Moment bounds for a linear bridge between formally t₂g¹ and t₂g² ions

The cluster has eight orbitals and seven electrons, with model parameters in eV:
- ion A: orbitals xz, yz and xy at ε = −3, with xy raised by 1; U = 8, J = 1
- ligand L: orbitals x and y at ε = −6; U = 3, J = 0.6
- ion B: orbitals xz, yz and xy at ε = −8.5, with yz raised by 1; U = 8, J = 1
Each atom has Σ εᵢnᵢ + U Σ nᵢ↑nᵢ↓, plus Kanamori's (U − 5J/2)nᵢnⱼ − 2J Sᵢ·Sⱼ + J(c†ᵢ↑c†ᵢ↓cⱼ↓cⱼ↑ + h.c.) for each pair of its orbitals. The hopping −t Σσ (c†ᵢσ cⱼσ + h.c.) has t = 0.4 for A(xz)–L(x), A(yz)–L(y), B(xz)–L(x) and B(yz)–L(y).

E(S) is this finite model's lowest energy with total spin S, measured from −27 eV, the rounded minimum without hopping. Do high-degree operators on single atoms or bilinears between atoms give the better lower bound?

Bounds are rounded outwards (lower ones down, upper ones up, after a tiny safety margin that can shift even round values). Gaps and percentages come from the printed numbers.

Writing n(s) for n electrons with spin s, the interacting atoms have these lowest energies at and near their fillings:
- A: 0(0) at 0; 1(1/2) at −3; 2(0) at 1; 2(1) at −1
- L: 2(0) at −9.6; 2(1) at −10.8; 3(1/2) at −12; 4(0) at −12
- B: 1(1/2) at −8.5; 2(0) at −10; 2(1) at −12; 3(1/2) at −6.914; 3(3/2) at −9.5

Without hopping, a lowest state has 1(1/2) on A, 4(0) on L and 2(1) on B, at −3 − 12 − 12. With it, numerical eigenvectors give E(1/2) ≤ −0.2910, E(3/2) ≤ −0.2932, E(5/2) ≤ 1.9165 and E(7/2) ≤ 5.7001. For certified lower bounds we minimize ⟨H⟩ over symmetric moments that make ⟨X†Y⟩ positive semidefinite for X and Y in one list for the whole cluster, in a state annihilated by Σnᵢ − 7, by the total Sᶻ − S and S⁺, and by operators that lead to an impossible sector. The list always has 1, c, c† and the bilinears within each atom.

One route adds the bilinears between atoms, which gives the D, Q and G conditions. The other makes each interacting atom's density matrix positive, and adds the spin-½ parts of its cubic operators c†cc, with adjoints, in which just one orbital, a hopping one, appears an odd number of times. For example, with A's orbitals numbered in order, the commutator of c₁↑ with that atom's energy is −3c₁↑ + 8n₁↓c₁↑ + 5n₂↑c₁↑ + 6n₂↓c₁↑ − S⁻₂c₁↓ + c†₁↓c₂↓c₂↑ + 5n₃↑c₁↑ + 6n₃↓c₁↑ − S⁻₃c₁↓ + c†₁↓c₃↓c₃↑. Sets that were too large or didn't converge for S = 3/2 are left out.

constraints | moments for each S | seconds | E(1/2) ≥ | E(3/2) ≥ | gap/|E(3/2)|
atomic density matrices | 383, 383 | 0.6 | −0.545 | −0.439 | 50%
those + cubic | 947, 947 | 2.2 | −0.3677 | −0.3041 | 3.7%
DQG | 678, 678 | 1.4 | −0.3162 | −0.3031 | 3.4%
DQG + atomic density matrices | 803, 803 | 1.7 | −0.2994 | −0.2973 | 1.4%

For the quartet, which hopping takes down to −0.293 eV, the two routes do about equally well. The trial states put the doublet 2.2 meV above the quartet, but the best bracket on E(1/2) is 8.4 meV wide, so the table doesn't prove that order. These are some uncertified optimal moments for S = 3/2, each rounded on its own, where a hop is Σσ (c†c + h.c.).

mean of | first row | with cubic | DQG | last row | trial state, symmetrized
electrons in A(xz) | 0.145 | 0.333 | 0.324 | 0.100 | 0.053
electrons in A(yz) | 1.000 | 0.732 | 0.747 | 0.962 | 1.006
electrons in A(xy) | 0.000 | 0.0002 | 0.0002 | 0.0002 | 0.0002
electrons in L(x) | 1.897 | 1.949 | 1.946 | 1.942 | 1.942
electrons in L(y) | 1.914 | 1.942 | 1.940 | 1.956 | 1.961
electrons in B(xz) | 1.000 | 1.004 | 1.004 | 1.004 | 1.005
electrons in B(yz) | 0.068 | 0.040 | 0.038 | 0.036 | 0.033
electrons in B(xy) | 0.977 | 1.000 | 1.000 | 1.000 | 1.000
spin squared on A | 0.931 | 0.808 | 0.816 | 0.805 | 0.802
spin squared on B | 2.077 | 2.051 | 2.050 | 2.045 | 2.041
hop A(xz)–L(x) | 0.749 | 0.519 | 0.519 | 0.607 | 0.618
hop A(yz)–L(y) | 0.399 | 0.314 | 0.301 | 0.190 | 0.160
hop L(x)–B(xz) | 0.382 | 0.155 | 0.148 | 0.148 | 0.143
hop L(y)–B(yz) | 0.632 | 0.502 | 0.491 | 0.490 | 0.480
spin product of A and B | 0.391 | 0.504 | 0.496 | 0.507 | 0.506

Scaling every hopping changes the comparison as follows.

S | factor | E(S) ≤ | with cubic | gap | DQG | gap
1/2 | 0.25 | −0.0192 | −0.0226 | 18% | −0.0204 | 6.3%
1/2 | 0.5 | −0.0759 | −0.0915 | 21% | −0.0810 | 6.7%
1/2 | 2 | −1.0309 | −1.382 | 34% | −1.143 | 11%
1/2 | 4 | −3.2406 | −4.347 | 34% | −3.538 | 9.2%
3/2 | 0.25 | −0.019215 | −0.019294 | 0.41% | −0.01964 | 2.2%
3/2 | 0.5 | −0.07607 | −0.07704 | 1.3% | −0.0780 | 2.5%
3/2 | 2 | −1.0577 | −1.1388 | 7.7% | −1.1009 | 4.1%
3/2 | 4 | −3.4899 | −3.741 | 7.2% | −3.596 | 3.0%